Using the spin of an open shell in a 2-RDM bound: 7 electrons in 6 orbitals of the ketenyl radical with its C2–C1–H angle at 180°

The ketenyl radical (C₂HO, SMILES [CH]=C=O, with its heavy atoms numbered from the left), with its C2–C1–H angle set to 180°. It lies in the xy plane. Bond lengths in Å: C1–C2 1.25; C2–O 1.18. We keep 7 electrons in 6 localized ROHF/cc-pVDZ orbitals of the doublet, and freeze the other 14. Filled in the mean field: 1 = πz(C2–O), 2 = p(O), 3 = π(C1–C2). Half filled: 4 = pz(C1) + pz(C2) − pz(O). Empty: 5 = π*(C1–C2–O), 6 = πz*(C1–C2–O).

H = Σ h_pq E_pq + ½ Σ (pq|rs)(E_pq E_rs − δ_qr E_ps), where E_pq = a_p†a_q + b_p†b_q, and a and b annihilate up and down electrons. Our bounds are for this finite model, defined by these rounded integrals, with h_pq = h_qp, (pq|rs) = (qp|rs) = (rs|pq) and all others zero. Repulsion integrals under 6 were replaced by their mean field. All energies are in millihartree.
h11 = −3224, h22 = −3246, h33 = −2515, h44 = −2489, h55 = −2449, h66 = −2498, h14 = 154, h16 = −79, h23 = −151, h25 = −156, h35 = 259, h46 = 304
(11|11) = 587, (11|22) = 576, (11|33) = 306, (11|44) = 338, (11|55) = 415, (11|66) = 461, (22|22) = 702, (22|33) = 279, (22|44) = 309, (22|55) = 416, (22|66) = 420, (33|33) = 492, (33|44) = 429, (33|55) = 453, (33|66) = 412, (44|44) = 460, (44|55) = 405, (44|66) = 422, (55|55) = 507, (55|66) = 468, (66|66) = 507
(12|12) = 26, (14|14) = 72, (15|15) = 9, (16|16) = 102, (23|23) = 12, (24|24) = 6, (25|25) = 82, (26|26) = 9, (34|34) = 19, (35|35) = 115, (36|36) = 11, (45|45) = 10, (46|46) = 105, (56|56) = 19
(11|14) = −92, (11|16) = 49, (11|23) = 20, (11|25) = 71, (11|35) = −83, (11|46) = −117, (22|14) = −116, (22|16) = 85, (22|23) = 13, (22|25) = 130, (22|35) = −83, (22|46) = −117, (33|14) = 61, (33|16) = −48, (33|25) = −62, (33|35) = 29, (33|46) = 46, (44|14) = 43, (44|16) = −12, (44|23) = −7, (44|25) = −25, (44|35) = 37, (44|46) = 56, (55|14) = 20, (55|16) = −42, (55|23) = 20, (55|25) = −32, (55|35) = −46, (55|46) = −21, (66|14) = 12, (66|16) = −42, (66|23) = 18, (66|25) = −14, (66|35) = −48, (66|46) = −39
(12|24) = −11, (12|26) = 10, (12|45) = −6, (12|56) = 11, (13|34) = 7, (13|56) = 8, (14|16) = −68, (14|25) = −60, (14|35) = 18, (14|46) = 48, (15|26) = 8, (15|36) = 6, (16|23) = −17, (16|25) = 67, (16|35) = 30, (23|25) = −10, (23|35) = −33, (23|46) = −20, (24|26) = −6, (25|46) = −35, (34|45) = 7, (34|56) = 12, (35|46) = 82, (36|45) = 9

How cheaply can we narrow the window on the energy E of the lowest doublet, and how much comes from its spin alone? The variational 2-RDM (two-electron reduced density matrix) lower bound, or bootstrap, is a semidefinite program. Its unknowns are the one- and two-body moments (expectation values), and it minimizes ⟨H⟩ under conditions that the true state meets. The moments that it finds, the minimizer, need not be those of any state. They can be taken real, and averaged over spin rotations and the changes of orbitals' signs that leave H unchanged. For an open shell, averaging over rotations makes the program smaller but the bound weaker. We start with the sum rules ⟨N⟩ = 7, ⟨E_pq N⟩ = 7⟨E_pq⟩ and ⟨S²⟩ = ¾, and with ⟨O†O⟩ ≥ 0 for every O that removes two electrons (the P condition), adds two (Q) or moves one (G). Our plan from the start is to take the state with Sz = S in place of the average over rotations. In the first step we compare that with some cheap conditions, and then we set a target for the gap. At each later step we try further conditions, going on to larger ones, up to a limit, if none gains much. We shortlist them by their results, and from that list keep the cheapest that meets the target, or else the cheapest that gains at least half as much as the best.

For orbital 1, say, α1 = a1†a1, β1 = b1†b1, α1′ = 1 − α1, n1 = E11, m1 = 2 − n1, q1 = n1 − 1, S1 is its spin, and z1, s1 and d1 project on zero, single and double occupation. A configuration lists the number of electrons in each orbital. The upper bound comes from a truncated configuration-interaction (CI) trial state, here multireference CISD (up to two electrons moved from 222100 or 122200), at −12122.71. Its main configurations, with their weights rounded down, are 222100 92.2%, 122200 1.5%, 220120 1.0%, 122101 0.86%, 112210 0.81%, 221011 0.79%. We build several such states with the help of full CI, which is affordable here, and pick one with a small error. Full CI also guides the search, by showing how much is left to gain. Numbers are computed in floating point unless they are called proved. Proved bounds are rounded outwards. Unproved energies and gains can be off by 1 in their last digit, as we round them so that they add up. Working uses the printed numbers, an expectation value given without working uses the unrounded moments, and a 0 may be a small number rounded.

Step 1. P, Q and G give −12156.96, which leaves a gap of 34.25. We show a few of the moments, rounded, in units of 10⁻³. We mostly pick ones that differ a lot from the trial state's, or that a test below depends on.
moment | meaning | trial state | minimizer
d5 | π*(C1–C2–O) doubly occupied | 13 | 28
q4 | excess electrons in orbital 4 | 22 | 461
s4 | orbital 4 singly occupied | 959 | 519
m1n6 | holes in πz(C2–O) times electrons in πz*(C1–C2–O) | 49 | 84
S3·S4 | spin correlation of π(C1–C2) and orbital 4 | 0 | 8
S4·S5 | spin correlation of orbital 4 and π*(C1–C2–O) | −1 | 7
E32 | an electron from p(O) to π(C1–C2) | 8 | 194
Against the trial state, the minimizer changes the terms of H that move no electrons by +85.0. Among the others, it saves most on moving an electron from p(O) to π(C1–C2) (−42.0), then an electron from orbital 4 to πz*(C1–C2–O) (−18.4), then a pair from orbital 4 to πz*(C1–C2–O) (−18.1).

In this step we search separately for inequalities that involve the total spin, and reserve up to two numbered tests for them, even if other kinds of test promise more. To find the other numbered tests, we scan thousands of simple inequalities and equations at the minimizer, and pick a few that it breaks, favouring short ones with a large estimated gain. For contrast, we sometimes add one that it meets.

(1) Let T = S1 + S4 + S6, the spin of πz(C2–O), orbital 4 and πz*(C1–C2–O), and R = S − T. They must couple to spin ½, so T·S = ½(S² + T² − R²) is 0 if T² = 0, and otherwise has these ranges: T² = ¾, −¼ to ¾; T² = 2, −½ to 1; T² = 15/4, −¾ to 5/4. So T² − T·S ≥ 0.
⟨T·R⟩ = ⟨S1·S2 + S1·S3 + S1·S5 + S2·S4 + S3·S4 + S4·S5 + S2·S6 + S3·S6 + S5·S6⟩ = −2 + 4 + 4 + 4 + 8 + 7 + 5 + 9 + (−4) = 35
With T·S = T² + T·R, ⟨T² − T·S⟩ = ⟨−T·R⟩ = −35, which is impossible. The trial state gives 2.

(2) While π*(C1–C2–O) holds one electron, the other orbitals have spin 0 or 1, to make ½ in all. Then S5·S = ½(S² + S5² − (S − S5)²) is ¾ or −¼. So S5·S ≥ −¼ s5.
⟨S5·S⟩ = ⟨¾ s5 + S1·S5 + S2·S5 + S3·S5 + S4·S5 + S5·S6⟩ = ¾(14) + 4 + (−20) + (−14) + 7 + (−4) = −16.5
⟨¼ s5 + S5·S⟩ = ¼(14) + (−16.5) = −13, which is impossible. The trial state gives 6.3. Mixing in 13/19.3 ≈ 67% of the trial state would repair it, so alone it can close at most that much of the gap.

(3) An odd number of electrons in πz(C2–O), orbital 4 and πz*(C1–C2–O) leaves a net spin. With Y = m1 − q4 − n6 and T = S1 + S4 + S6, Y + 2Tz is odd, so its square is at least 1, and averaging over rotations gives 3Y² + 4T² ≥ 3.
⟨Y²⟩ = ⟨1 + m1 + n6 + 2 z1 − s4 + 2 d6 − 2 m1q4 − 2 m1n6 + 2 q4n6⟩ = 1000 + 58 + 75 + 2(16) − 519 + 2(27) − 2(25) − 2(84) + 2(−35) = 412
⟨T²⟩ = ⟨¾ s1 + ¾ s4 + ¾ s6 + 2 S1·S4 + 2 S1·S6 + 2 S4·S6⟩ = ¾(27) + ¾(519) + ¾(20) + 2(2) + 2(−9) + 2(−27) = 356.5
⟨3Y² + 4T² − 3⟩ = 3(412) + 4(356.5) − 3000 = −338, which is impossible. The trial state gives 6.7.

Erdahl's T1 condition is ⟨O†O + OO†⟩ ≥ 0 for any sum O of products of three annihilators. The three-body terms cancel. T2 is like T1, but for products of a creator followed by two annihilators. Braces limit O to some orbitals. Three sets in braces give the orbitals for each of O's three factors. Doublet or quartet limits O to that spin. We can ask that a few orbitals have a positive reduced density matrix, with only the electron numbers and spins that the other orbitals can complete. Its higher moments are new unknowns, shared with any other condition on those orbitals.
A condition's cost is its number of Lagrange multipliers: one for an equation or inequality, and r(r + 1)/2 for each spin block with r rows, which makes 2034 for P, Q and G. Its least eigenvalue is that of its matrix at the current minimizer, in the moments' units, with a row for each distinct product of operators. Its gain is the rise in the bound when we add it and solve again. A density matrix has a row for each allowed state. Higher moments are chosen to make the least eigenvalue as large as possible, even where kept conditions share them.
Instead of averaging over rotations, we can take the member |ψ⟩ of the multiplet with Sz = S. Its up and down moments are then separate unknowns, the sum rules say that N↑ − 4, N↓ − 3 and S₊ = Σ a_p†b_p annihilate it, and each block has one change in Sz instead of one spin.
To search for good orbitals for a type of condition, we estimate the gains of many choices, solve with up to three of the most promising, and list the best. Other candidates may just take the orbitals of a numbered test. In all we solve with 16 conditions, and list 10.
condition | cost | least eigenvalue | gain
(2) alone | 1 | – | 0.58
(3) alone | 1 | – | 4.15
(1) alone | 1 | – | 2.44
(2) for every choice of orbitals | 6 | – | 0.72
(1) for every choice of orbitals | 10 | – | 2.44
T2 on {5}†{2,3,4}{4,5,6} | 189 | −13 | 2.73
T1 on {1,3,4,6} | 220 | −14 | 5.26
doublet T1 on {5,6}{1,3,4}{1,2,3,4,6} | 780 | −17 | 8.19
density matrix of {2,3,5,6} | 846 | −0.41 | 7.73
P, Q and G for Sz = S | 5772 | – | 16.33
Taking Sz = S gains most in this table, but we put a low cap on the others' cost. Adding all of T1 instead would gain 15.52 at a cost of 2695. As planned, we take Sz = S from now on, and the gap falls to 17.92. We set a target of 7.

Step 2.
moment | meaning | trial state | minimizer
q4 | excess electrons in orbital 4 | 22 | 462
q4n6 | excess electrons in orbital 4 times electrons in πz*(C1–C2–O) | −5 | −28
α3 − β3 | spin density of π(C1–C2) | 3 | 332
α4 − β4 | spin density of orbital 4 | 945 | 473
E32 | an electron from p(O) to π(C1–C2) | 8 | 209

The negative eigenvalues of the whole T1 matrix, over spin orbitals, add up to −322 in those units, with most weight on products of the orbitals 146 (11%), 235 (10%), 246 (6%) and 135 (6%). Those of T2 add up to −1165, led by 5†46 (4%), 6†35 (4%), 5†45 (2%) and 5†35 (2%).

(4) In a doublet, the spins of πz(C2–O) and p(O) are correlated equally along every axis, since S1·S2 − 3 S1z S2z has spin 2, which can't couple ½ to ½.
⟨S1·S2 − 3 S1z S2z⟩ = ⟨−½ α1′α2′ + ½ β1′α2′ + ½ α1′β2′ − a1†b2†b1a2 − ½ β1′β2′⟩ = −½(1) + ½(4) + ½(5) − 2 − ½(14) = −5, which is impossible.

(5) X = β4 + β6 − β1′ takes integer values, so X(X − 1) ≥ 0.
⟨½X(X − 1)⟩ = ⟨β1′ − β1′β4 − β1′β6 + β4β6⟩ = 37 − 30 − 22 + 1 = −14, which is impossible. The trial state gives 0.2.

(6) The spin of πz(C2–O) can't pair fully with π(C1–C2) and πz*(C1–C2–O) at once. They have spin j ≤ 1, and its product with a spin ½ is at least −(j + 1)/2. So S1·(S3 + S6) ≥ −s1.
⟨s1 + S1·S3 + S1·S6⟩ = 32 + (−5) + (−5) = 22, so it holds. The trial state gives 39.

T2′ extends T2 by letting each of its two squares add its own single annihilators, on any of the same orbitals, to O. Spin-resolved P, Q and G count only the part of O|ψ⟩ whose spin equals its Sz = M ≥ 0. With O′ = [S₊, O] and O″ = [S₊, O′], its squared norm is ⟨O†O⟩ − ⟨O′†O′⟩/(2M + 2) + ⟨O″†O″⟩/(2(2M + 2)(2M + 3)). The quadrupole sum rules say that all two-body operators of spin 2 have zero expectation in a doublet. A triangle inequality says that the probabilities of an occupation pattern on three spin orbitals and of its opposite have a nonnegative sum.
We solve with 16 conditions, and list 12.
condition | cost | least eigenvalue | gain
(5) alone | 1 | – | 1.43
(5) for every choice of orbitals | 20 | – | 1.43
T1 on {1,4,6} | 92 | −13 | 2.12
quadrupole sum rules | 120 | – | 2.38
density matrix of {2,3,5} | 218 | – | 2.49
density matrices of {1,4,6} and {2,3,5} | 436 | – | 3.10
T1 on {1,3,4,6} | 620 | −13 | 2.22
T2′ on {2,3,5}†{4,6}{4,6} | 662 | −8.8 | 0.72
spin-resolved Q | 786 | −4.9 | 0.26
spin-resolved P | 786 | −1.0 | 0.02
all triangle inequalities | 880 | −13 | 1.53
spin-resolved G | 3294 | −5.6 | 1.56
We keep T1 on {1,4,6}, and the gap falls to 15.80.

Step 3. The unit is now 10⁻⁴.
moment | meaning | trial state | minimizer
q4 | excess electrons in orbital 4 | 216 | 4558
s4 | orbital 4 singly occupied | 9586 | 5193
α3 − β3 | spin density of π(C1–C2) | 32 | 3290
α4 − β4 | spin density of orbital 4 | 9454 | 4849
E32 | an electron from p(O) to π(C1–C2) | 75 | 2004

The negative eigenvalues of T1 add up to −2448, led by 135 (7%), 246 (7%), 345 (7%) and 256 (6%). Those of T2 add up to −9923, led by 6†35 (3%), 5†46 (3%), 3†25 (3%) and 5†35 (2%).

(7) In a doublet, the spins of π(C1–C2) and orbital 4 are correlated equally along every axis, since S3·S4 − 3 S3z S4z has spin 2, which can't couple ½ to ½.
⟨S3·S4 − 3 S3z S4z⟩ = ⟨½ α3′α4 − ½ β3′α4 − ½ α3′β4 − a3†b4†b3a4 + ½ β3′β4⟩ = ½(214) − ½(3437) − ½(154) − 53 + ½(3405) = −39, which is impossible.

We solve with 20 conditions, and list 12. From a long list like this one we also drop some at random, but never the best of all.
condition | cost | least eigenvalue | gain
T1 on {2,3,5} | 92 | −48 | 0.32
quadrupole sum rules | 120 | – | 1.27
density matrices of {1,4,6} and {2,3,5} | 436 | – | 0.98
T2 on {4,6}†{2,3,5}{2,3,5} | 642 | −63 | 0.60
density matrices of {1,4,6}, {2,3,5} and {3,5,6} | 654 | – | 1.17
T2′ on {1,4,6}†{3,5}{3,5} | 662 | −33 | 0.17
T1 on {1,2}{3,4}{5,6} | 672 | −113 | 1.28
spin-resolved P | 786 | −18 | 0.04
spin-resolved Q | 786 | −40 | 0.18
T1 on {1,4,6}{2,3,5}{2,3,5} | 1422 | −126 | 3.67
T2′ on {2,3,5}†{1,6}{4,6} | 1896 | −70 | 1.13
spin-resolved G | 3294 | −46 | 1.14
We keep T1 on {1,4,6}{2,3,5}{2,3,5}, and the gap falls to 12.13.

Step 4.
moment | meaning | trial state | minimizer
q4 | excess electrons in orbital 4 | 216 | 4287
n5n6 | electrons in π*(C1–C2–O) times electrons in πz*(C1–C2–O) | 167 | 391
α3 − β3 | spin density of π(C1–C2) | 32 | 3115
α4 − β4 | spin density of orbital 4 | 9454 | 5154
E32 | an electron from p(O) to π(C1–C2) | 75 | 1866
Against the trial state, the minimizer changes the terms of H that move no electrons by +66.6. Among the others, it saves most on moving an electron from p(O) to π(C1–C2) (−39.9), then an electron from orbital 4 to πz*(C1–C2–O) (−13.4).

The negative eigenvalues of T1 add up to −1026, led by 146 (15%), 235 (12%), 346 (7%) and 246 (7%). Those of T2 add up to −4695, led by 5†46 (3%), 6†35 (3%), 4†16 (3%) and 4†35 (3%).

(8) In a doublet, the spins of πz(C2–O) and orbital 4 are correlated equally along every axis, since 3 S1z S4z − S1·S4 has spin 2, which can't couple ½ to ½.
⟨3 S1z S4z − S1·S4⟩ = ⟨−½ α1′α4 + ½ β1′α4 + ½ α1′β4 + a1†b4†b1a4 − ½ β1′β4⟩ = −½(149) + ½(307) + ½(86) + (−9) − ½(293) = −33.5, which is impossible.

(9) X = α4 + α6 − α1′ − β5 takes integer values, so X(X − 1) ≥ 0.
⟨½X(X − 1)⟩ = ⟨α1′ + β5 − α1′α4 + α1′β5 − α1′α6 − α4β5 + α4α6 − β5α6⟩ = 164 + 294 − 149 + 33 − 163 − 221 + 155 − 134 = −21, which is impossible. The trial state gives 2.5.

We solve with 21 conditions, and list 12.
condition | cost | least eigenvalue | gain
(9) alone | 1 | – | 0.05
quadrupole sum rules | 120 | – | 0.86
T1 on {1,2}{3,4}{5,6} | 672 | −60 | 0.24
spin-resolved Q | 786 | −14 | 0.07
spin-resolved P | 786 | −0.60 | 0.00
density matrices of {1,2,3}, {1,4,6}, {2,3,5} and {3,4,6} | 872 | – | 0.57
spin-resolved G | 3294 | −26 | 0.53
all of T1 | 8610 | −94 | 1.97
T2′ on {1,4,5,6} | 9912 | −30 | 0.32
T2 on {1,2,3,4,6}†{3,4,5}{3,4,5,6} | 12060 | −61 | 0.30
T2′ on {2,3,4,5,6}†{3,5,6}{2,3,4,5,6} | 27830 | −108 | 2.11
T2′ on {1,2,3,4,5,6}†{4,5,6}{1,2,3,4,5,6} | 66018 | −150 | 5.20
We keep T2′ on {1,2,3,4,5,6}†{4,5,6}{1,2,3,4,5,6}, and the gap falls to 6.93.

That meets the target. All three spin-resolved conditions and the quadrupole sum rules, in place of our additions, would leave 13.91. Leaving out each addition in turn would lose 0.12, 0.15 and 5.20. For comparison, P, Q and G for Sz = S would leave 10.16 with all of T1 at a cost of 8610, or 4.25 with all of T2′ at a cost of 109632.

For the conditions that we kept, the Lagrange multipliers write H as a constant plus terms with nonnegative expectation values (a sum-of-squares certificate, too long to print). Rounding them and the trial state, checking in exact arithmetic and rounding the result outwards proves −12129.64 ≤ E ≤ −12122.70.
Evaluating the certificate in the trial state shows where the remaining gap is, rounded so as to add up: 0.16 in P, 0.64 in Q, 2.68 in G, 0.03 in T1 on {1,4,6}, 0.15 in T1 on {1,4,6}{2,3,5}{2,3,5} and 3.27 in T2′ on {1,2,3,4,5,6}†{4,5,6}{1,2,3,4,5,6}. Full CI gives −12126.56, so 3.85 of the gap is the trial state's own error.